Stability against breakup of a negative biexciton with hole masses 5 and 1 and electron masses 3, 1 and 1

Five point charges move in continuous three-dimensional space, with H = Σ pᵢ²/2mᵢ + Σᵢ<ⱼ qᵢqⱼ/rᵢⱼ and ħ = 1. Particles 1 to 5 have charges +1, −1, +1, −1, −1 and masses 5, 3, 1, 1, 1. E is the bottom of the spectrum, at zero total momentum, with identical particles symmetric in space. Labels such as 12 name groups of particles. Is there a bound state, and by how much?

All bounds are rounded outwards (lower ones down, upper ones up). Percentages come from the printed numbers and, except the first trial function's, are rounded down.

By the HVZ theorem the continuum starts at the lowest breakup into two fragments. A trial energy proves binding only against lower bounds on those. A fragment with no attraction counts as 0, and a pair with attraction −g/r and ν = 1/mᵢ + 1/mⱼ has −g²/(2ν). Triples are bounded below by a verified local energy (Barta) or by their pairs, and quadruples by a splitting into triples. Upper bounds come from Gaussians or from their own breakups. Rounded outwards:
12: g = 1, ν = 8/15, energy −0.9375
14, 15: g = 1, ν = 1.2, energy [−0.416667, −0.416666]
23: g = 1, ν = 4/3, energy −0.375
34, 35: g = 1, ν = 2, energy −0.25
123: [−0.939010, −0.937500], not shown to be below its pair 12
124, 125: [−0.939000, −0.937500], not shown to be below its pair 12
134, 135: [−0.417605, −0.416666], not shown to be below its pair 14
145: [−0.438940, −0.436494], at least 4.7% below its pair 14
234, 235: [−0.375825, −0.375000], not shown to be below its pair 23
345: [−0.263795, −0.262004], at least 4.8% below its pair 34
1234, 1235: [−1.226634, −1.187500]
1245: [−0.940831, −0.937500]
1345: [−0.789957, −0.693307]
2345: [−0.443148, −0.375000]

The breakups, up to symmetry, are:
fragments | their charges | energy
345 + 12 | −1, 0 | [−1.201295, −1.199504]
124 + 35 | −1, 0 | [−1.189000, −1.187500]
1234 + 5 | 0, −1 | [−1.226634, −1.187500]
123 + 45 | +1, −2 | [−0.939010, −0.937500]
1245 + 3 | −2, +1 | [−0.940831, −0.937500]
145 + 23 | −1, 0 | [−0.813940, −0.811494]
234 + 15 | −1, 0 | [−0.792492, −0.791666]
1345 + 2 | 0, −1 | [−0.789957, −0.693307]
134 + 25 | +1, −2 | [−0.417605, −0.416666]
2345 + 1 | −2, +1 | [−0.443148, −0.375000]
245 + 13 | −3, +2 | 0
The threshold is in [−1.226634, −1.199504].

A first trial function is exp(−Σ aᵢⱼrᵢⱼ²), with a₁₂ = 0.99, a₁₄ = a₁₅ = 0.0013, a₂₃ = 0.0011, a₃₄ = a₃₅ = 0.029 and the rest zero. Its kinetic energy is (3/2)Σaν ≈ (3/2)(0.99 × 8/15 + 2 × 0.0013 × 1.2 + 0.0011 × 4/3 + 2 × 0.029 × 2) ≈ 0.973. Each ⟨1/r⟩ is √(8/(πΩ)), where Ω is the pair's resistance in a network of conductances aᵢⱼ: Ω₁₂ = 1.009, Ω₁₃ = 278.8, Ω₁₄ = Ω₁₅ = 288.4, Ω₂₃ = 279.2, Ω₂₄ = Ω₂₅ = 288.8, Ω₃₄ = Ω₃₅ = 33.52, Ω₄₅ = 66.01. The potential energy is −1.589 + 0.09557 − 2 × 0.09397 − 0.09550 + 2 × 0.09390 − 2 × 0.2756 + 0.1964 ≈ −1.944. The total, about −0.971, is 21% short of −1.226634.

Sums of such Gaussians, symmetrized and with every aᵢⱼ locally optimized as a random search adds terms, under a growing cap on their widths, give in ball arithmetic the upper bounds U. Margins are relative, and rounded down.
Gaussians | U | margin below −1.226634 | below −1.199504 (no proof) | seconds
1 | −1.0117 | −17.6% | −15.7% | 0.05
4 | −1.1742 | −4.28% | −2.11% | 0.2
12 | −1.1946 | −2.62% | −0.409% | 0.7
35 | −1.198864 | −2.27% | −0.0534% | 1.7
100 | −1.199439 | −2.22% | −0.00542% | 4.4
300 | −1.199474 | −2.22% | −0.00251% | 25

The best U stays 3.0×10⁻⁵ above the fragments' upper bound, with ⟨r₂₄⟩ = 130 in the last trial state. So no binding is found, though these bounds don't exclude it. A separate splitting of H into triples gives E ≥ −1.5565, so the binding energy is at most 0.357.